A characteristic polynomial for a lattice exciton on the complete bipartite graph of 3 + 3 sites

The bonds ⟨ij⟩ are 1–4, 1–5, 1–6, 2–4, 2–5, 2–6, 3–4, 3–5, 3–6. An electron hops with amplitude −t and a hole with −t′. They have energy U on the same site and V on bonded sites. Enclose the lowest eigenvalue E₀ for
  (a) t = 1; t′ = 4; U = −2; V = −2
  (b) t = 1; t′ = 3; U = −8; V = −1
  (c) t = 1; t′ = 3; U = −4; V = −1
  (d) t = 2; t′ = 1; U = −8; V = −2

Bounds are rounded outwards (lower ones down, upper ones up). Percentages come from the rounded numbers as printed.

(a) Let ψ depend on the particles' sites, in the order named. No off-diagonal element is positive, so by Perron–Frobenius some ground state is nonnegative and has every symmetry. Up to the site permutations (1 4 2 5 3 6) and (1 2), the amplitudes (with their weights) are ψ₁ on [1,1] (6), ψ₂ on [1,2] (12), ψ₃ on [1,4] (18). The weight w counts the configurations that share an amplitude. H is symmetric for the squared norm Σ wψ², and ⟨H⟩ = Σ wψ(Hψ)/Σ wψ². On the amplitudes, H acts as
  (Hψ)₁ = −2ψ₁ − 15ψ₃
  (Hψ)₂ = −15ψ₃
  (Hψ)₃ = −5ψ₁ − 10ψ₂ − 2ψ₃
The sums of the principal minors, size by size, are −2 − 2 = −4; −71 − 150 = −221; 300. So q(x) = det(x − H) = x³ + 4x² − 221x − 300.

Expand about a whole number just below the spectrum: q(−17 + u) = u³ − 47u² + 510u − 300. The roots u are real because H is Hermitian, and positive because the signs alternate. With cₖ the coefficient of uᵏ, Σ 1/u = −c₁/c₀ and Σ 1/u² = (c₁² − 2c₀c₂)/c₀², and each sum exceeds the term of the lowest root. Σ 1/u = 17/10 gives E₀ ≥ −16.4118 (Newton's step), and Σ 1/u² = (510² − 2·300·47)/300² gives E₀ ≥ −17 + 300/√231900 ≥ −16.3771. The quotient of the sums is a weighted mean of the roots, so E₀ ≤ −17 + 510·300/231900 ≤ −16.3402. The trial state ψ = (8, 7, 8) has Hψ = (−136, −120, −126) and ⟨H⟩ = (−6528 − 10080 − 18144)/(384 + 588 + 1152) = −2896/177 ≤ −16.3615.

Hence −16.3771 ≤ E₀ ≤ −16.3615, a gap of 0.11% of the trial energy's depth below the best unsymmetrized configuration (at −2). Numerically (uncertified) E₀ ≈ −16.3764, so the upper bound has 96% of the slack.

(b) Now
  (Hψ)₁ = −8ψ₁ − 12ψ₃
  (Hψ)₂ = −12ψ₃
  (Hψ)₃ = −4ψ₁ − 8ψ₂ − ψ₃
The minors add to −8 − 1 = −9; −40 − 96 = −136; 768. So q(x) = x³ + 9x² − 136x − 768.

Now q(−15 + u) = u³ − 36u² + 269u − 78. Σ 1/u = 269/78 gives E₀ ≥ −14.7101, and Σ 1/u² = (269² − 2·78·36)/78² gives E₀ ≥ −15 + 78/√66745 ≥ −14.6981. Their quotient gives E₀ ≤ −15 + 269·78/66745 ≤ −14.6856. The trial state ψ = (9, 4, 5) has Hψ = (−132, −60, −73) and ⟨H⟩ = (−7128 − 2880 − 6570)/(486 + 192 + 450) = −2763/188 ≤ −14.6968.

Hence −14.6981 ≤ E₀ ≤ −14.6968, a gap of 0.019% of the trial energy's depth below the best unsymmetrized configuration (at −8). Numerically E₀ ≈ −14.69793, so the upper bound has 87% of the slack.

(c) Now
  (Hψ)₁ = −4ψ₁ − 12ψ₃
  (Hψ)₂ = −12ψ₃
  (Hψ)₃ = −4ψ₁ − 8ψ₂ − ψ₃
The minors add to −4 − 1 = −5; −44 − 96 = −140; 384. So q(x) = x³ + 5x² − 140x − 384.

Now q(−14 + u) = u³ − 37u² + 308u − 188. Σ 1/u = 77/47 gives E₀ ≥ −13.3897, and Σ 1/u² = (308² − 2·188·37)/188² gives E₀ ≥ −14 + 188/√80952 ≥ −13.3393. Their quotient gives E₀ ≤ −14 + 308·188/80952 ≤ −13.2847. The trial state ψ = (9, 6, 7) has Hψ = (−120, −84, −91) and ⟨H⟩ = (−6480 − 6048 − 11466)/(486 + 432 + 882) = −13.33.

Hence −13.3393 ≤ E₀ ≤ −13.33, a gap of 0.10% of the trial energy's depth below the best unsymmetrized configuration (at −4). Numerically E₀ ≈ −13.33789, so the upper bound has 85% of the slack.

(d) Now
  (Hψ)₁ = −8ψ₁ − 9ψ₃
  (Hψ)₂ = −9ψ₃
  (Hψ)₃ = −3ψ₁ − 6ψ₂ − 2ψ₃
The minors add to −8 − 2 = −10; −11 − 54 = −65; 432. So q(x) = x³ + 10x² − 65x − 432.

Now q(−13 + u) = u³ − 29u² + 182u − 94. Σ 1/u = 91/47 gives E₀ ≥ −12.4836, and Σ 1/u² = (182² − 2·94·29)/94² gives E₀ ≥ −13 + 94/√27672 ≥ −12.4350. Their quotient gives E₀ ≤ −13 + 182·94/27672 ≤ −12.3817. The trial state ψ = (8, 3, 4) has Hψ = (−100, −36, −50) and ⟨H⟩ = (−4800 − 1296 − 3600)/(384 + 108 + 288) = −808/65 ≤ −12.4307.

Hence −12.4350 ≤ E₀ ≤ −12.4307, a gap of 0.097% of the trial energy's depth below the best unsymmetrized configuration (at −8). Numerically E₀ ≈ −12.43335, so the upper bound has 62% of the slack.